The best order of 9 unequal ions in a linear harmonic trap

9 classical particles move on the x axis: 3 of kind A (charge q = 1, trap energy 0.5x²), 3 of kind B (charge q = 6, trap energy 0.5x²) and 3 of kind C (charge q = 9, trap energy 0.5x²). A pair at distance r adds qq′/r. Find the order in the ground state, and enclose its energy E₀.

Bounds, including the cost of other orders, are rounded outwards (lower ones down, upper ones up), and the closest rival's energy down and its slack up. Percentages come from the printed bounds.

Clusters first. Write each trap energy as kx²/2. The k total 9, so Lagrange's identity bounds the trap energy below by Σ_pairs kk′r²/18, and each pair can be minimized alone.
pair | number | energy | best r | minimum
AA | 3 | (1/18)r² + 1/r | 2.08 | 0.7211
AB | 9 | (1/18)r² + 6/r | 3.78 | 2.3811
AC | 9 | (1/18)r² + 9/r | 4.327 | 3.1201
BB | 3 | (1/18)r² + 36/r | 6.868 | 7.8622
BC | 9 | (1/18)r² + 54/r | 7.862 | 10.3024
CC | 3 | (1/18)r² + 81/r | 9 | 13.5000
So E₀ ≥ 208.48. The sum of a triple's three such pair energies has the minimum (certified as below) AAA 2.414 (×1), AAB 5.738 (×9), AAC 7.217 (×9), BAB 12.651 (×9), BAC 15.807 (×27), CAC 19.747 (×9), BBB 26.316 (×1), BBC 31.213 (×9), CBC 36.746 (×9), CCC 45.187 (×1). Each pair lies in 7 triples, and dividing the total by 7 gives E₀ ≥ 217.21. The 126 clusters of 4, divided by 21, give 230.43. The 126 clusters of 5, divided by 35, give 242.04.

In a fixed order each pair energy is convex in x′ − x, so it lies above its tangent at trial positions, a constant force qq′/r². The particles then decouple. With G the net force on one from the others, minimizing kx²/2 − Gx gives E ≥ E_trial − Σ (kx − G)²/(2k) for that whole order. Take CBBAAABCC at −7.9, −4.5, −2.1, −0.7, −0.1, 0.5, 1.8, 4.6, 8.4. For each later particle, a row gives the distance, the pair energy and the force on that particle.
C₁ | 3.4, 15.882, 4.6713 | 5.8, 9.31, 1.6052 | 7.2, 1.25, 0.1736 | 7.8, 1.154, 0.1479 | 8.4, 1.071, 0.1276 | 9.7, 5.567, 0.5739 | 12.5, 6.48, 0.5184 | 16.3, 4.969, 0.3049
B₂ | 2.4, 15, 6.25 | 3.8, 1.579, 0.4155 | 4.4, 1.364, 0.3099 | 5, 1.2, 0.24 | 6.3, 5.714, 0.907 | 9.1, 5.934, 0.6521 | 12.9, 4.186, 0.3245
B₃ | 1.4, 4.286, 3.0612 | 2, 3, 1.5 | 2.6, 2.308, 0.8876 | 3.9, 9.231, 2.3669 | 6.7, 8.06, 1.2029 | 10.5, 5.143, 0.4898
A₄ | 0.6, 1.667, 2.7778 | 1.2, 0.833, 0.6944 | 2.5, 2.4, 0.96 | 5.3, 1.698, 0.3204 | 9.1, 0.989, 0.1087
A₅ | 0.6, 1.667, 2.7778 | 1.9, 3.158, 1.662 | 4.7, 1.915, 0.4074 | 8.5, 1.059, 0.1246
A₆ | 1.3, 4.615, 3.5503 | 4.1, 2.195, 0.5354 | 7.9, 1.139, 0.1442
B₇ | 2.8, 19.286, 6.8878 | 6.6, 8.182, 1.2397
C₈ | 3.8, 21.316, 5.6094
particle | G | kx | slack
C₁ | −8.1228 | −7.9 | 0.025
B₂ | −4.4277 | −4.5 | 0.0026
B₃ | −1.6532 | −2.1 | 0.10
A₄ | −1.211 | −0.7 | 0.13
A₅ | −0.2362 | −0.1 | 0.0093
A₆ | 0.4975 | 0.5 | 3.1×10⁻⁶
B₇ | 1.8926 | 1.8 | 0.0043
C₈ | 4.915 | 4.6 | 0.050
C₉ | 8.3458 | 8.4 | 0.0015
The rows' pair energies sum to 45.683 + 34.977 + 32.028 + 7.587 + 7.799 + 7.949 + 27.468 + 21.316, and the trap adds 91.390. The minimum for CBBAAABCC is therefore in [275.87, 276.20].

trial for CBBAAABCC | lower | upper | gap/E₀
equal spacing 2 from −8, matched to the equilibrium | −215 | 329 | 197%
equilibrium rounded to 0.1 | 275.87 | 276.20 | 0.12%
equilibrium rounded to 0.01 | 276.154 | 276.171 | 0.0062%
equilibrium rounded to 0.001 | 276.16971 | 276.16986 | 5.4×10⁻⁵%
Measured from the final upper bound, the cluster bounds leave 25%, 21%, 17% and 12%.

The closest rival, CBBAABACC, taken at −8.06, −4.62, −2.22, −0.85, −0.21, 1.04, 2.3, 4.4, 8.22, has the unbalanced forces 0.031, −0.038, −0.037, −0.016, 0.042, 0.033, −0.056, 0.041, −0.0002, so it can't go below its energy less its slack, 278.049 − 0.006 = 278.043. Certifying all 840 orders (up to reflection) at their equilibria, in interval arithmetic, took 1.5 s. The table has the lowest 14 and the highest two.
rank | order | spacings | E, at least
1 | CBBAAABCC | 3.45, 2.41, 1.35, 0.62, 0.61, 1.32, 2.83, 3.77 | 276.16985
2 | CBBAABACC | 3.43, 2.40, 1.37, 0.64, 1.25, 1.25, 2.11, 3.82 | 278.04
3 | CBABAABCC | 3.49, 1.73, 1.22, 1.27, 0.64, 1.35, 2.82, 3.76 | 278.60
4 | CBBAAACBC | 3.44, 2.41, 1.36, 0.62, 0.63, 1.61, 2.74, 3.43 | 278.85
5 | CBBABAACC | 3.41, 2.39, 1.43, 1.27, 1.18, 0.67, 2.05, 3.85 | 279.11
6 | CBBBAAACC | 3.39, 2.37, 2.16, 1.18, 0.61, 0.65, 2.02, 3.88 | 279.50
7 | CBAABABCC | 3.52, 1.68, 0.65, 1.15, 1.28, 1.41, 2.81, 3.73 | 280.19
8 | CBABABACC | 3.48, 1.73, 1.20, 1.32, 1.31, 1.24, 2.11, 3.80 | 280.83
9 | CBAAABBCC | 3.54, 1.66, 0.63, 0.59, 1.14, 2.16, 2.79, 3.71 | 281.11
10 | CBABAACBC | 3.49, 1.73, 1.21, 1.29, 0.66, 1.65, 2.72, 3.41 | 281.44
11 | CBACAABBC | 3.48, 1.80, 1.45, 1.52, 0.66, 1.40, 2.40, 3.42 | 282.11
12 | CBABBAACC | 3.46, 1.72, 1.19, 2.07, 1.16, 0.67, 2.05, 3.83 | 282.41
13 | BCBAAABCC | 3.08, 2.82, 1.34, 0.62, 0.61, 1.33, 2.83, 3.77 | 282.87
14 | CBAABBACC | 3.51, 1.68, 0.65, 1.13, 2.07, 1.23, 2.11, 3.78 | 282.93
839 | AABBCCCBA | 0.60, 0.91, 1.91, 2.26, 2.67, 2.74, 2.34, 0.95 | 369.77
840 | AABCCCBBA | 0.59, 0.90, 2.17, 2.64, 2.67, 2.32, 2.08, 0.97 | 371.45
The first equilibrium's energy is at most 276.16986. So 276.16985 ≤ E₀ ≤ 276.16986, and the ground state is CBBAAABCC. Any inequivalent order costs at least 1.8 more, about 0.65% of E₀.